Using the spin of an open shell in a 2-RDM bound: 6 electrons in 6 orbitals of LiAs at 2.65 Å

LiAs, with its nuclei 2.65 Å apart along z. We keep 6 electrons in 6 atom-centred combinations of ROHF/def2-TZVP orbitals of the triplet, and freeze the other 30. They are 1 = sp(Li→As), 2 = sp(As→Li), 3 = sp(As), 4 = px(As), 5 = py(As), 6 = py(Li).

H = Σ h_pq E_pq + ½ Σ (pq|rs)(E_pq E_rs − δ_qr E_ps), where E_pq = a_p†a_q + b_p†b_q, and a and b annihilate up and down electrons. Our bounds are for this finite model, defined by these rounded integrals, with h_pq = h_qp, (pq|rs) = (qp|rs) = (rs|pq) and all others zero. All energies are in millihartree.
h11 = −1225, h22 = −2117, h33 = −2172, h44 = −1872, h55 = −1896, h66 = −937, h12 = −190, h13 = −117, h23 = −246, h56 = −41
(11|11) = 257, (11|22) = 253, (11|33) = 195, (11|44) = 217, (11|55) = 214, (11|66) = 221, (22|22) = 495, (22|33) = 340, (22|44) = 363, (22|55) = 370, (22|66) = 186, (33|33) = 461, (33|44) = 356, (33|55) = 368, (33|66) = 146, (44|44) = 369, (44|55) = 334, (44|66) = 162, (55|55) = 387, (55|66) = 164, (66|66) = 239
(12|12) = 10, (13|13) = 12, (14|14) = 13, (15|15) = 8, (16|16) = 40, (23|23) = 22, (24|24) = 40, (25|25) = 41, (26|26) = 1, (34|34) = 56, (35|35) = 61, (36|36) = 3, (45|45) = 22, (46|46) = 1, (56|56) = 2
(11|12) = 23, (11|13) = −21, (11|23) = 11, (11|56) = 5, (22|12) = 23, (22|13) = −3, (22|23) = 47, (22|56) = 3, (33|12) = −7, (33|13) = 35, (33|23) = 2, (33|56) = −6, (44|12) = 9, (44|13) = 13, (44|23) = 30, (44|56) = 1, (55|12) = 8, (55|13) = 15, (55|23) = 31, (66|12) = 12, (66|13) = −21, (66|23) = 8
(12|13) = −7, (12|23) = 3, (12|56) = 3, (13|23) = −7, (13|56) = −1, (14|24) = 11, (14|34) = 13, (15|16) = 9, (15|25) = 8, (15|26) = 1, (15|35) = 13, (15|36) = −2, (16|25) = 12, (16|35) = 8, (16|36) = −9, (24|34) = 26, (25|26) = 1, (25|35) = 28, (25|36) = −4, (26|35) = −1, (35|36) = −7, (45|46) = 1

How cheaply can we narrow the window on the energy E of the lowest triplet, and how much comes from its spin alone? The variational 2-RDM (two-electron reduced density matrix) lower bound, or bootstrap, is a semidefinite program. Its unknowns are the one- and two-body moments (expectation values), and it minimizes ⟨H⟩ under conditions that the true state meets. The moments that it finds, the minimizer, need not be those of any state. They can be taken real, and averaged over spin rotations and the changes of orbitals' signs that leave H unchanged. For an open shell, averaging over rotations makes the program smaller but the bound weaker. We start with the sum rules ⟨N⟩ = 6, ⟨E_pq N⟩ = 6⟨E_pq⟩ and ⟨S²⟩ = 2, and with ⟨O†O⟩ ≥ 0 for every O that removes two electrons (the P condition), adds two (Q) or moves one (G). Our plan from the start is to take the state with Sz = S in place of the average over rotations. In the first step we compare that with some cheap conditions, and then we set a target for the gap. At each later step we try further conditions, going on to larger ones, up to a limit, if none gains much. We shortlist them by their results, and from that list keep the cheapest that meets the target, or else the cheapest that gains at least half as much as the best.

For orbital 1, say, α1 = a1†a1, β1 = b1†b1, α1′ = 1 − α1, n1 = E11, m1 = 2 − n1, q1 = n1 − 1, S1 is its spin, and z1 and s1 project on zero and single occupation. A configuration lists the number of electrons in each orbital. The upper bound comes from a trial state, here the lowest triplet eigenvector, at −7279.266. Its main configurations, with their weights rounded down, are 022110 45.5%, 112110 43.9%, 202110 4.7%, 022101 3.5%, 112101 1.7%, 121110 0.12%. Numbers are computed in floating point unless they are called proved. Proved bounds are rounded outwards. Unproved energies and gains can be off by 1 in their last digit, as we round them so that they add up. Working uses the printed numbers, an expectation value given without working uses the unrounded moments, and a 0 may be a small number rounded.

Step 1. P, Q and G give −7281.496, which leaves a gap of 2.230. We show a few of the moments, rounded, in units of 10⁻⁴. We mostly pick ones that differ a lot from the trial state's, or that a test below depends on.
moment | meaning | trial state | minimizer
z3 | sp(As) empty | 12 | 28
S1·S2 | spin correlation of sp(Li→As) and sp(As→Li) | −3403 | −3471
S1·S4 | spin correlation of sp(Li→As) and px(As) | −229 | −366
S2·S4 | spin correlation of sp(As→Li) and px(As) | 220 | 402
S3·S4 | spin correlation of sp(As) and px(As) | 1 | 21
E23 | an electron from sp(As) to sp(As→Li) | 156 | 197
E65 | an electron from py(As) to py(Li) | 2194 | 2320
Against the trial state, the minimizer changes the terms of H that move no electrons by +1.14. Among the others, it saves most on moving an electron from sp(As) to sp(As→Li) (−1.14), then an electron from py(As) to py(Li) (−1.11).

To find the numbered tests, we scan thousands of simple inequalities at the minimizer, and pick a few that it breaks, favouring short ones with a large estimated gain.

Erdahl's T2 condition is ⟨O†O + OO†⟩ ≥ 0 for any sum O of products of a creator followed by two annihilators. The three-body terms cancel.
(1) This tests the spins and occupations of sp(Li→As), sp(As→Li) and px(As) with the T2 operators u = a4†a1a2, v = b4†a1b2 and w = b4†b1a2, writing (u,v) for ⟨u†v + vu†⟩.
(u,u) = ⟨α1α2α4′ + α1′α2′α4⟩ = ⟨α4 + α1α2 − α1α4 − α2α4⟩ = 4994 + 16 − 1286 − 3717 = 7
(v,v) = ⟨α1β2β4′ + α1′β2′β4⟩ = ⟨β4 + α1β2 − α1β4 − β2β4⟩ = 4994 + 2329 − 1530 − 3717 = 2076
(w,w) = ⟨β1α2β4′ + β1′α2′β4⟩ = ⟨β4 + β1α2 − β1β4 − α2β4⟩ = 4994 + 2329 − 1286 − 3449 = 2588
(u,v) = ⟨a2†b4†b2a4⟩ = −268
(u,w) = ⟨a1†b4†b1a4⟩ = 244
(v,w) = ⟨−a1†b2†b1a2⟩ = −2314
For O = 7u + 4v + 3w, (O,O) = 49(7) + 16(2076) + 9(2588) + 56(−268) + 42(244) + 24(−2314) = −3445, which is impossible. The trial state gives 1102.

(2) The spin of px(As) can couple to sp(As) only while that holds one electron, and S3·S4 is −¾ in a singlet and ¼ in a triplet. So S3·S4 ≤ ¼ s3.
⟨¼ s3 − S3·S4⟩ = ¼(55) − 21 = −7.25, which is impossible. The trial state gives 6. Mixing in 7.25/13.25 ≈ 55% of the trial state would repair it, so alone it can close at most that much of the gap.

T1 is like T2, but for products of three annihilators.
(3) This tests the spins and occupations of sp(Li→As), sp(As→Li) and px(As) with the T1 operators u = a1a2b4, v = a1b2a4 and w = b1a2a4.
(u,u) = ⟨α1α2β4 + α1′α2′β4′⟩ = ⟨1 − α1 − α2 − β4 + α1α2 + α1β4 + α2β4⟩ = 10000 − 2824 − 7170 − 4994 + 16 + 1530 + 3449 = 7
(v,v) = ⟨α1β2α4 + α1′β2′α4′⟩ = ⟨1 − α1 − β2 − α4 + α1β2 + α1α4 + β2α4⟩ = 10000 − 2824 − 7170 − 4994 + 2329 + 1286 + 3449 = 2076
(w,w) = ⟨β1α2α4 + β1′α2′α4′⟩ = ⟨1 − β1 − α2 − α4 + β1α2 + β1α4 + α2α4⟩ = 10000 − 2824 − 7170 − 4994 + 2329 + 1530 + 3717 = 2588
(u,v) = ⟨−a2†b4†b2a4⟩ = 268
(u,w) = ⟨−a1†b4†b1a4⟩ = −244
(v,w) = ⟨−a1†b2†b1a2⟩ = −2314
For O = 5u − 3v − 2w, (O,O) = 25(7) + 9(2076) + 4(2588) − 30(268) − 20(−244) + 12(−2314) = −1717, which is impossible. The trial state gives 1038.

Braces limit O to some orbitals. Three sets in braces give the orbitals for each of O's three factors. Doublet or quartet limits O to that spin. We can ask that a few orbitals have a positive reduced density matrix, with only the electron numbers and spins that the other orbitals can complete. Its higher moments are new unknowns, shared with any other condition on those orbitals.
A condition's cost is its number of Lagrange multipliers: one for an equation or inequality, and r(r + 1)/2 for each spin block with r rows, which makes 2034 for P, Q and G. Its least eigenvalue is that of its matrix at the current minimizer, in the moments' units, with a row for each distinct product of operators. Its gain is the rise in the bound when we add it and solve again. A density matrix has a row for each allowed state. Higher moments are chosen to make the least eigenvalue as large as possible, even where kept conditions share them.
Instead of averaging over rotations, we can take the member |ψ⟩ of the multiplet with Sz = S. Its up and down moments are then separate unknowns, the sum rules say that N↑ − 4, N↓ − 2 and S₊ = Σ a_p†b_p annihilate it, and each block has one change in Sz instead of one spin.
To search for good orbitals for a type of condition, we estimate the gains of many choices, solve with up to three of the most promising, and list the best. Other candidates may just take the orbitals of a numbered test. In all we solve with 15 conditions, and list 10.
condition | cost | least eigenvalue | gain
(2) alone | 1 | – | 0.019
(3) with any coefficients | 6 | −48 | 0.156
density matrix of {3,4} | 15 | −3.6 | 0.024
density matrix of {1,2,4} | 103 | −5.7 | 0.347
(1) for every choice of orbitals | 120 | – | 0.288
T1 on {2,3}{1,2,6}{2,4,5} | 513 | −62 | 0.502
density matrix of {1,2,3,4} | 813 | −2.0 | 1.073
T1 on {1,2,3,5,6} | 875 | −48 | 0.919
doublet T2 on {1,3,4,5}†{1,5,6}{2,5,6} | 1596 | −49 | 0.498
P, Q and G for Sz = S | 5772 | – | 1.923
Taking Sz = S gains most in this table, but we put a low cap on the others' cost. Adding all of T1 instead would gain 1.479 at a cost of 2695. As planned, we take Sz = S from now on, and the gap falls to 0.307. We set a target of 0.04.

Step 2. The unit is now 10⁻⁵.
moment | meaning | trial state | minimizer
α5 − β5 | spin density of py(As) | 94379 | 94255
α6 − β6 | spin density of py(Li) | 5395 | 5501
S1·S2 | spin correlation of sp(Li→As) and sp(As→Li) | −34035 | −34151
S5·S6 | spin correlation of py(As) and py(Li) | 0 | −30
E23 | an electron from sp(As) to sp(As→Li) | 1561 | 1609

The negative eigenvalues of the whole T1 matrix, over spin orbitals, add up to −1122 in those units, with most weight on products of the orbitals 126 (10%), 122 (7%), 235 (7%) and 135 (7%). Those of T2 add up to −5049, led by 1†35 (4%), 2†35 (4%), 1†12 (4%) and 5†12 (3%).

(4) This tests the amplitude for moving two electrons from sp(Li→As) and sp(As→Li) to py(Li) with the T2 operators u = a4†a1a2, v = b4†a6b6 and w = b4†b1a2.
(u,u) = ⟨α1α2α4′ + α1′α2′α4⟩ = ⟨α4 + α1α2 − α1α4 − α2α4⟩ = 99942 + 256 − 25686 − 74458 = 54
(v,v) = ⟨β4′α6β6 + β4α6′β6′⟩ = ⟨β4 − β4α6 − β4β6 + α6β6⟩ = 70 − 26 − 0 + 54 = 98
(w,w) = ⟨β1α2β4′ + β1′α2′β4⟩ = ⟨β4 + β1α2 − β1β4 − α2β4⟩ = 70 + 25316 − 3 − 66 = 25317
(u,v) = 0
(u,w) = ⟨a1†b4†b1a4⟩ = 1172
(v,w) = ⟨−a6†b6†b1a2⟩ = 784
For O = 17u + 7v − w, (O,O) = 289(54) + 49(98) + 25317 + 238(0) − 34(1172) − 14(784) = −5099, which is impossible. The trial state gives 5090. So alone it can close at most 5099/10189 ≈ 50% of the gap.

(5) This tests the amplitude for moving an electron from py(As) to py(Li) with the T1 operators u = a1a2b6 and v = a1a2b5.
(u,u) = ⟨α1α2β6 + α1′α2′β6′⟩ = ⟨1 − α1 − α2 − β6 + α1α2 + α1β6 + α2β6⟩ = 100000 − 25738 − 74506 − 119 + 256 + 23 + 80 = −4, which is already impossible
(v,v) = ⟨α1α2β5 + α1′α2′β5′⟩ = ⟨1 − α1 − α2 − β5 + α1α2 + α1β5 + α2β5⟩ = 100000 − 25738 − 74506 − 225 + 256 + 111 + 205 = 103
(u,v) = ⟨−b6†b5 + b6†b5α1 + b6†b5α2⟩ = −17 + (−27) + (−1) = −45
For O = 4u + v, (O,O) = 16(−4) + 103 + 8(−45) = −321, which is impossible. The trial state gives 37.

Spin-resolved P, Q and G count only the part of O|ψ⟩ whose spin equals its Sz = M ≥ 0. With O′ = [S₊, O] and O″ = [S₊, O′], its squared norm is ⟨O†O⟩ − ⟨O′†O′⟩/(2M + 2) + ⟨O″†O″⟩/(2(2M + 2)(2M + 3)).
We solve with 14 conditions, and list 9.
condition | cost | least eigenvalue | gain
(5) alone | 1 | – | 0.005
(4) alone | 1 | – | 0.003
T1 on {1,2,3} | 92 | −18 | 0.010
density matrix of {1,2,3} | 205 | – | 0.164
spin-resolved P | 906 | −14 | 0.005
spin-resolved Q | 906 | −16 | 0.015
T2 on {1,2,3} | 1422 | −47 | 0.035
T1 on {1,3}{1,2,5}{1,2,3,6} | 1422 | −72 | 0.197
spin-resolved G | 3960 | −55 | 0.080
We keep the density matrix of {1,2,3}, and the gap falls to 0.143.

Step 3.
moment | meaning | trial state | minimizer
m3q4 | holes in sp(As) times excess electrons in px(As) | 0 | 59
α1 − β1 | spin density of sp(Li→As) | −4395 | −4469
α2 − β2 | spin density of sp(As→Li) | 4691 | 4768
S5·S6 | spin correlation of py(As) and py(Li) | 0 | −26
E23 | an electron from sp(As) to sp(As→Li) | 1561 | 1573

The negative eigenvalues of T1 add up to −830, led by 126 (8%), 135 (7%), 235 (6%) and 125 (5%). Those of T2 add up to −3585, led by 1†35 (3%), 5†12 (3%), 1†12 (3%) and 2†12 (3%).

(6) X = α4 + β4 − β3′ takes integer values, so X(X − 1) ≥ 0.
⟨½X(X − 1)⟩ = ⟨β3′ − β3′α4 − β3′β4 + α4β4⟩ = 331 − 322 − 42 + 18 = −15, which is impossible. The trial state gives 0.

We solve with 16 conditions, and list 11.
condition | cost | least eigenvalue | gain
(6) alone | 1 | – | 0.003
(6) for every choice of orbitals | 30 | – | 0.003
T1 on {1,2,6} | 92 | −26 | 0.012
T2 on {2,4} | 116 | −8.1 | 0.001
density matrix of {3,5,6} | 205 | – | 0.018
T1 on {5,6}{1,2,3}{1,2,3} | 642 | −44 | 0.080
T2 on {1,2,3}†{5}{1,2,3} | 846 | −19 | 0.006
spin-resolved Q | 906 | −7.3 | 0.006
spin-resolved P | 906 | −22 | 0.006
T1 on {1,3}{1,2,5}{1,2,3,6} | 1422 | −40 | 0.072
spin-resolved G | 3960 | −46 | 0.042
We keep T1 on {5,6}{1,2,3}{1,2,3}, and the gap falls to 0.063.

Step 4.
moment | meaning | trial state | minimizer
m3q4 | holes in sp(As) times excess electrons in px(As) | 0 | 47
α2 − β2 | spin density of sp(As→Li) | 4691 | 4740
α5 − β5 | spin density of py(As) | 94379 | 94331
S5·S6 | spin correlation of py(As) and py(Li) | 0 | −16
E23 | an electron from sp(As) to sp(As→Li) | 1561 | 1574
Against the trial state, the minimizer changes the terms of H that move no electrons by +0.179. Among the others, it saves most on moving an electron from sp(As) to sp(As→Li) (−0.138), then an electron from py(As) to py(Li) (−0.044).

The negative eigenvalues of T1 add up to −181, led by 556 (10%), 344 (10%), 356 (7%) and 334 (6%). Those of T2 add up to −988, led by 2†13 (4%), 1†12 (2%), 5†35 (2%) and 3†13 (2%).

(7) X = α4 + β4 − α3′ takes integer values, so X(X − 1) ≥ 0.
⟨½X(X − 1)⟩ = ⟨α3′ − α3′α4 − α3′β4 + α4β4⟩ = 254 − 248 − 32 + 18 = −8, which is impossible. The trial state gives 0.

(8) This tests the amplitude for moving an electron from sp(As) to sp(As→Li) with the T1 operators u = b2a4b4 and v = b3a4b4.
(u,u) = ⟨β2α4β4 + β2′α4′β4′⟩ = ⟨1 − β2 − α4 − β4 + β2α4 + β2β4 + α4β4⟩ = 100000 − 69822 − 99941 − 75 + 69820 + 10 + 18 = 10
(v,v) = ⟨β3α4β4 + β3′α4′β4′⟩ = ⟨β3′ − β3′α4 − β3′β4 + α4β4⟩ = 317 − 307 − 31 + 18 = −3, which is already impossible
(u,v) = ⟨−b2†b3 + b2†b3α4 + b2†b3β4⟩ = −1139 + 1130 + 21 = 12
For O = u − v, (O,O) = 10 + (−3) − 2(12) = −17, which is impossible. The trial state gives 0.

We solve with 19 conditions, and list 12. From a long list like this one we also drop some at random, but never the best of all.
condition | cost | least eigenvalue | gain
T1 on {4}{4}{2,3} | 6 | −11 | 0.004
density matrix of {3,4} | 26 | – | 0.001
(8) for every choice of orbitals | 60 | – | 0.003
T1 on {2,3,4} | 92 | −11 | 0.004
T1 on {2,3,5,6} | 620 | −17 | 0.006
spin-resolved Q | 906 | −0.74 | 0.001
spin-resolved P | 906 | −0.44 | 0.001
T2 on {4,5,6} | 1422 | −8.6 | 0.001
T1 on {1,3}{1,2,5}{1,2,3,6} | 1422 | −6.1 | 0.003
T1 on {1,3,5}{1,2,5,6}{2,3,5,6} | 2462 | −23 | 0.029
T1 on {1,2,3,5,6} | 2660 | −24 | 0.030
spin-resolved G | 3960 | −8.1 | 0.012
The last addition has cut the gain of T1 on {1,3}{1,2,5}{1,2,3,6} from 0.072 to 0.003. We keep T1 on {1,3,5}{1,2,5,6}{2,3,5,6}, and the gap falls to 0.034.

T2′ extends T2 by letting each of its two squares add its own single annihilators, on any of the same orbitals, to O.
That meets the target. All three spin-resolved conditions, in place of our additions, would leave 0.222. Leaving out each addition in turn would lose 0.014, 0.003 and 0.029. So T1 on {5,6}{1,2,3}{1,2,3}, the costliest that the target can spare, could now be dropped, which would save 642 and leave a gap of 0.037. For comparison, P, Q and G for Sz = S would leave 0.035 with all of T1 at a cost of 8610, or 0.000 with all of T2′ at a cost of 109632.

For the conditions that we kept, the Lagrange multipliers write H as a constant plus terms with nonnegative expectation values (a sum-of-squares certificate, too long to print). Rounding them and the trial state, checking in exact arithmetic and rounding the result outwards proves −7279.301 ≤ E ≤ −7279.266.
Evaluating the certificate in the trial state shows where the remaining gap is, rounded so as to add up: 0.003 in P, 0.002 in Q, 0.017 in G, 0.002 in the density matrix of {1,2,3}, 0.003 in T1 on {5,6}{1,2,3}{1,2,3} and 0.007 in T1 on {1,3,5}{1,2,5,6}{2,3,5,6}.